Weighted clusters for the transverse-field Ising antiferromagnet on the martini lattice with centred nonagons, J = (1, 1, 1, 1), h = 1.5

Spins 1/2 with Pauli matrices X, Y, Z sit on the infinite martini lattice with centred nonagons. Its 2D cell has five sites (A, B, C1 to C3), and C1(−1,1) is C1 shifted by (−1,1) cells. Each cell's 15 bonds form four symmetry classes:
class 1, J₁ = 1: C1–C2, C1–C3, C2–C3 (making triangles)
class 2, J₂ = 1: B–C1(−1,1), B–C2(−1,0), B–C3 (making three-arm stars)
class 3, J₃ = 1: A–C1, A–C1(−1,0), A–C2(−1,0), A–C2(0,−1), A–C3, A–C3(0,−1) (spokes, making a connected net)
class 4, J₄ = 1: A–B, A–B(0,−1), A–B(1,−1) (spokes, making a connected net)
H = Σ J ZᵢZⱼ − h Σ Xᵢ counts each bond once, with h = 1.5. Bound the ground-state energy per site, e.

Bounds are rounded outwards (lower ones down, upper ones up), and a tiny safety margin can shift even round values. Unless stated otherwise, gaps and percentages come from the printed numbers.

Let z₁, z₂, z₃, z₄ be the means of ⟨ZZ⟩ over each class and x(A), x(B), x(C) those of ⟨X⟩ over each letter's sites. Then e = 0.6 z₁ + 0.6 z₂ + 1.2 z₃ + 0.6 z₄ − 0.3 x(A) − 0.3 x(B) − 0.9 x(C). A site's X term anticommutes with its half of its bonds, of norm 4.5 at an A site, 3 at a B site and 2.5 at a C site. Their squares add, so e ≥ −(1/5)√(1.5² + 4.5²) − (1/5)√(1.5² + 3²) − (3/5)√(1.5² + 2.5²) ≥ −3.3688.

Any state bounds e from above. These repeat a unit along the given cell vectors, perhaps with commuting or disjoint gates on top, so that interval arithmetic can evaluate them on the infinite lattice.
optimized unit | repeated by | e ≤
five unentangled spins | (1,0) (0,1) | −1.7326
five spins with 15 commuting gates exp(−iθSᶻSᶻ), one a bond, in local axes | (1,0) (0,1) | −1.8290
one 15-site cluster | (1,1) (1,−2) | −1.8194
one 15-site cluster joined by three 4-site gates | (1,1) (1,−2) | −1.8378

For Anderson's cluster bound, spread one cell's total couplings, 3 for z₁, 3 for z₂, 6 for z₃, 3 for z₄, −1.5 for x(A), −1.5 for x(B) and −4.5 for x(C), over the matching terms in a cluster, to make an operator W. Averaged over its symmetry copies, ⟨W⟩ = 5e in the ground state, so e ≥ λ/5 for its lowest eigenvalue λ. The weights can be tuned, and other terms added with weights that cancel over equivalent places, since neither changes that average. These are five of 38 clusters tried with tuned weights, each the best trade-off of bound and simplicity in its size range, except IV, picked as a weaker contrast:
I, C1 with its five neighbours: C1, B(1,−1), A, A(1,0), C2, C3
II, C1 with four of its five neighbours and three further sites: C1, C2, C3, A(0,1), A, A(1,0), B, B(1,0)
III, a class-1 triangle with its six neighbours and two further sites: C1, C2, C3, A, B(1,0), A(1,0), A(0,1), B, B(1,−1), C2(−1,0), C2(0,−1)
IV, a class-1 bond with its six neighbours and three further sites: C1, C2, C3, A(1,0), B(2,−1), B(1,0), B(1,−1), A, A(0,1), C1(0,1), C2(0,−1)
V, C1 with its five neighbours and seven further sites: C1, B(1,−1), C2, C3, A(0,1), A, A(1,0), B, B(1,0), C2(0,−1), C3(1,−1), C2(−1,0), C3(1,0)

The table has certified lower bounds on e, with the number of free weights in brackets. The gap is from a row's best bound to the best trial state's energy, relative to that energy's magnitude, 1.8378.
cluster | sites | bonds by class | equal weights | tuned weights | added pair terms | added three-site terms | gap | seconds
I | 6 | 3+1+4+2 | −2.0691 | −1.9508 (3) | −1.9505 (7) | −1.9479 (18) | 6.0% | 0.2
II | 8 | 3+2+6+4 | −1.9828 | −1.9269 (6) | −1.9221 (23) | −1.9216 (115) | 4.6% | 2
III | 11 | 3+5+8+6 | −1.9672 | −1.9005 (12) | −1.8924 (46) | not run | 3.0% | 5
IV | 11 | 3+4+8+5 | −2.0117 | −1.9127 (11) | −1.8992 (40) | not run | 3.3% | 5
V | 13 | 3+7+10+6 | −1.9763 | −1.8925 (15) | not run | not run | 3.0% | 15
On III, tuned weights close 52% of the gap from −1.9672 and added pair terms 6.3%.

Number the sites of IV from 1 to 11. Each row's terms share its weight evenly.
for | terms | equal weight | mean in a ground state of that W | tuned weight
z₁ | 1–2 | 1 | −0.468 | 1.41
z₁ | 1–3, 2–3 | 2 | −0.136 | 1.59
z₂ | 1–7, 2–6 | 1.5 | −0.326 | 2.55
z₂ | 6–10, 7–11 | 1.5 | −0.374 | 0.45
z₃ | 1–4, 2–4 | 1.5 | −0.103 | 3.11
z₃ | 1–8, 2–9 | 1.5 | −0.305 | 1.99
z₃ | 3–8, 3–9 | 1.5 | −0.341 | 0.57
z₃ | 8–11, 9–10 | 1.5 | −0.368 | 0.33
z₄ | 4–5 | 0.6 | −0.575 | 0.12
z₄ | 4–6, 4–7 | 1.2 | −0.381 | 1.56
z₄ | 6–9, 7–8 | 1.2 | −0.012 | 1.32
x(A) | 4 | −0.5 | 0.673 | −0.98
x(A) | 8, 9 | −1 | 0.770 | −0.52
x(B) | 5 | −0.5 | 0.811 | 0
x(B) | 6, 7 | −1 | 0.748 | −1.5
x(C) | 1, 2 | −1.8 | 0.720 | −4.42
x(C) | 3 | −0.9 | 0.813 | −0.04
x(C) | 10, 11 | −1.8 | 0.828 | −0.04
Equal weights let z₄ be −0.575 on 4–5 but −0.012 on the equivalent 6–9. Tuning gives these two terms the weights 0.12 and 0.66, and both means become −0.293 in a mixture of the tuned W's lowest states. With these rounded weights, interval Cholesky factorization proves W ≥ −9.5634, so e ≥ −1.9127.

That optimum still tells apart operators that the lattice makes equivalent. Added terms equalize the sets (a), (b) and (c) in turn, each the best of up to four tried, using six of the 29 further free weights.
set | added terms | mean just before its turn | weight
(a) | Y₄Y₅ | 0.102 | −0.15
(a) | Y₄Y₆, Y₄Y₇ | 0.193 | −0.48
(a) | Y₇Y₈, Y₆Y₉ | 0.256 | 0.63
(b) | Y₂Y₈, Y₁Y₉ | −0.020 | 0.27
(b) | Y₃Y₄ | −0.156 | −0.27
(c) | Y₁Y₄, Y₂Y₄ | 0.248 | 0.36
(c) | Y₁Y₈, Y₂Y₉ | 0.220 | 0.01
(c) | Y₃Y₈, Y₃Y₉ | 0.160 | −0.39
(c) | Y₈Y₁₁, Y₉Y₁₀ | 0.231 | 0.02
The 18 earlier weights are now 1.41, 1.59, 2.32, 0.68, 3.07, 1.94, 0.45, 0.54, 0, 0.85, 2.15, −0.82, −0.68, 0, −1.5, −4.07, −0.4, −0.03. With this rounding, W ≥ −9.5068, so e ≥ −1.9014, a gain of 0.0113. With unrounded weights, the three steps bring 47%, 22% and 31% of the gain. The table's −1.8992 comes from a separate certificate, with all 40 free weights tuned to seven decimals.

The best lower bound is the table's entry for III with added pair terms, whose certificate isn't printed. So −1.8924 ≤ e ≤ −1.8378, which is 0.1052 to 0.1598 below the unentangled state's −1.7326. Diagonalizing 15 sites with periods (1,1) (1,−2) gives an uncertified −1.8674.
uncertified mean | optimum of cluster III | best trial state | difference × coefficient in e
z₁ | −0.1657 | −0.1250 | 0.0244
z₂ | −0.1429 | 0.0390 | 0.1091
z₃ | −0.2305 | −0.2400 | −0.0114
z₄ | −0.3382 | −0.5345 | −0.1178
x(A) | 0.7132 | 0.5161 | 0.0591
x(B) | 0.8121 | 0.7169 | 0.0286
x(C) | 0.8556 | 0.8973 | −0.0375
The last column adds up to 0.0545, which differs from cluster III's gap of 0.0546 owing to rounding.

Retuning cluster III, without added terms, at other values of h gives these bounds, beside some of its uncertified means:
h | e ≥ | x(A) | x(B) | x(C)
0 | −1.0001 | −0.06 | 0.00 | 0.00
0.5 | −1.1871 | 0.44 | 0.60 | 0.57
1 | −1.5123 | 0.59 | 0.72 | 0.77
2 | −2.3263 | 0.82 | 0.88 | 0.90
2.5 | −2.7750 | 0.88 | 0.92 | 0.93
3.5 | −3.7096 | 0.93 | 0.95 | 0.96
Used as a trial state at another h, the original ground state has energy e + (−0.2 x(A) − 0.2 x(B) − 0.6 x(C))(h − 1.5), which can't be below that row's bound. Since e ≤ −1.8378, h = 3.5 gives 0.2 x(A) + 0.2 x(B) + 0.6 x(C) ≤ (−3.7096 + 1.8378)/(−2) ≤ 0.936 and h = 1 gives 0.2 x(A) + 0.2 x(B) + 0.6 x(C) ≥ (−1.5123 + 1.8378)/0.5 ≥ 0.651.